Bound states of a network with eleven attractive vertices and two leads

The wires are BC, BD, DG, DK, FJ, HJ, IK of length 1; AB, AD, BE, CF, CJ, EH, GI of length 2. Half-infinite leads start at D and I. A continuous ψ has the energy ∫ψ′² + Σαψ(vertex)², with α = −1 at A, B, C, D, E, F, G, H, I, J and K. Count the levels λ = −κ² below the continuum, and bound them.

Bounds on λ and κ are rounded outwards (lower ones down, upper ones up), and for the supersolution κ coth κℓ is rounded down and κ/sinh κℓ up. Percentages and factors come from the printed bounds, and are rounded up.

For given vertex values, named after the vertices, the least energy is approached with ψ linear on the wires and nearly constant on the leads:

2B² + C² + 5D²/2 + F²/2 + G²/2 + H²/2 + I²/2 + 3J²/2 + K² − AB − AD − 2BC − 2BD − BE − CF − CJ − 2DG − 2DK − EH − 2FJ − GI − 2HJ − 2IK
= (1/2)(F − C − 2J)² + (1/2)(C − 2B − 3J)² + (1/2)(G − 2D − I)² + (1/2)(H − E − 2J)² − (1/2)(E + B + 2J)² − 5(J + 2B/5)² + (13/10)(B − 5A/13 − 10D/13)² − (5/26)(A + 23D/5)² + (19/5)(D − 5I/19 − 5K/19)² − (5/19)(I + 24K/5)² + (34/5)K².

With four negative squares, there are exactly four negative levels.

Cutting every wire at its midpoint lowers all levels, and forcing ψ = 0 at a vertex's neighbours raises the lowest. Either way, each attractive vertex is left at the centre of a star, whose κ solves one equation.

vertex | cut star | pinned star
A, E | κ[2 tanh(κ)] = 1, κ ≤ 0.772 | unbound: Σ1/ℓ = 1 ≥ 1
B | κ[2 tanh(κ/2) + 2 tanh(κ)] = 1, κ ≤ 0.602 | unbound: Σ1/ℓ = 3 ≥ 1
C | κ[tanh(κ/2) + 2 tanh(κ)] = 1, κ ≤ 0.67 | unbound: Σ1/ℓ = 2 ≥ 1
D | κ[1 + 3 tanh(κ/2) + tanh(κ)] = 1, κ ≤ 0.47 | unbound: Σ1/ℓ = 7/2 ≥ 1
F, G, H | κ[tanh(κ/2) + tanh(κ)] = 1, κ ≤ 0.888 | unbound: Σ1/ℓ = 3/2 ≥ 1
I | κ[1 + tanh(κ/2) + tanh(κ)] = 1, κ ≤ 0.562 | unbound: Σ1/ℓ = 3/2 ≥ 1
J | κ[2 tanh(κ/2) + tanh(κ)] = 1, κ ≤ 0.745 | unbound: Σ1/ℓ = 5/2 ≥ 1
K | κ[2 tanh(κ/2)] = 1, κ ≤ 1.044 | unbound: Σ1/ℓ = 2 ≥ 1

So λ₁ ≥ −1.09. No pinned star binds, though the network does.

For given vertex values, the least energy plus κ²∫ψ² is a quadratic form. Its matrix Q has the diagonal α + κ×(leads) + Σκ coth κℓ and the off-diagonals −κ/sinh κℓ. At κ = 0.77, (κ coth κℓ, κ/sinh κℓ) is (1.190, 0.908) for ℓ = 1; (0.844, 0.347) for ℓ = 2. Rounded down and applied to (16, 18, 28, 12, 38, 53, 15, 56, 11, 49, 16), Q gives

A: 0.688×16 − 0.347×(18 + 12) = 0.598
B: 3.068×18 − 0.347×(16 + 38) − 0.908×(28 + 12) = 0.166
C: 1.878×28 − 0.908×18 − 0.347×(53 + 49) = 0.846
D: 4.184×12 − 0.347×16 − 0.908×(18 + 15 + 16) = 0.164
E: 0.688×38 − 0.347×(18 + 56) = 0.466
F: 1.034×53 − 0.347×28 − 0.908×49 = 0.594
G: 1.034×15 − 0.908×12 − 0.347×11 = 0.797
H: 1.034×56 − 0.347×38 − 0.908×49 = 0.226
I: 1.804×11 − 0.347×15 − 0.908×16 = 0.111
J: 2.224×49 − 0.347×28 − 0.908×(53 + 56) = 0.288
K: 1.380×16 − 0.908×(12 + 11) = 1.196

Such a positive vector with no negative row (a supersolution) makes Q positive semidefinite, so λ₁ ≥ −0.5929. In general Q has one negative pivot for each level below −κ². Take the pivots from A to K.

At κ = 0.764 they are 0.679, 2.88, 1.58, 3.50, 0.622, 0.947, 0.788, 0.831, 1.64, 0.034, 0.073, and at 0.763 the negative one is K's −0.072, so −0.5837 ≤ λ₁ ≤ −0.5821.
At κ = 0.669 they are 0.536, 2.56, 1.34, 2.91, 0.450, 0.797, 0.602, 0.589, 1.34, −1.27, 0.0060, and at 0.668 the negative ones are J's −1.3 and K's −0.0010, so −0.4476 ≤ λ₂ ≤ −0.4462.
At κ = 0.386 they are 0.191, 1.21, 0.456, −7.38, 0.319, 0.526, 0.504, −0.290, 0.977, 0.985, 0.025, and at 0.385 the negative ones are D's −7.6, H's −0.30 and K's −0.0019, so −0.14900 ≤ λ₃ ≤ −0.14822.
At κ = 0.337 they are 0.147, 0.757, −0.087, 110, 0.202, 0.457, 0.409, −0.860, 0.656, −0.566, 0.017, and at 0.336 the negative ones are C's −0.11, H's −0.88, J's −0.59 and K's −0.016, so −0.11357 ≤ λ₄ ≤ −0.11289.

Against those upper bounds, κ² of the deepest cut stars overstates the binding energies by at most 88%, 77%, a factor of 5.4 and a factor of 7.0, and the supersolution, with κ set just above the numerical ground state's, overstates the first by at most 1.9%.

With R the inverse of the zero-energy form's matrix, changing one α by −1/Rᵥᵥ makes that form singular, and a level passes through zero.

vertex | α | Rᵥᵥ | the count becomes
A | −1 | −71/34 | 3 for α ≥ −37/71 ≈ −0.521
B | −1 | 5/34 | 5 for α < −39/5
C | −1 | 5/17 | 5 for α < −22/5
D | −1 | 5/34 | 5 for α < −39/5
E | −1 | −95/34 | 3 for α ≥ −61/95 ≈ −0.642
F | −1 | −1 | 3 for α ≥ 0
G | −1 | 1 | 5 for α < −2
H | −1 | 5/34 | 5 for α < −39/5
I | −1 | −7/17 | 3 for α ≥ 10/7 ≈ 1.43
J | −1 | −3/17 | 3 for α ≥ 14/3
K | −1 | 5/34 | 5 for α < −39/5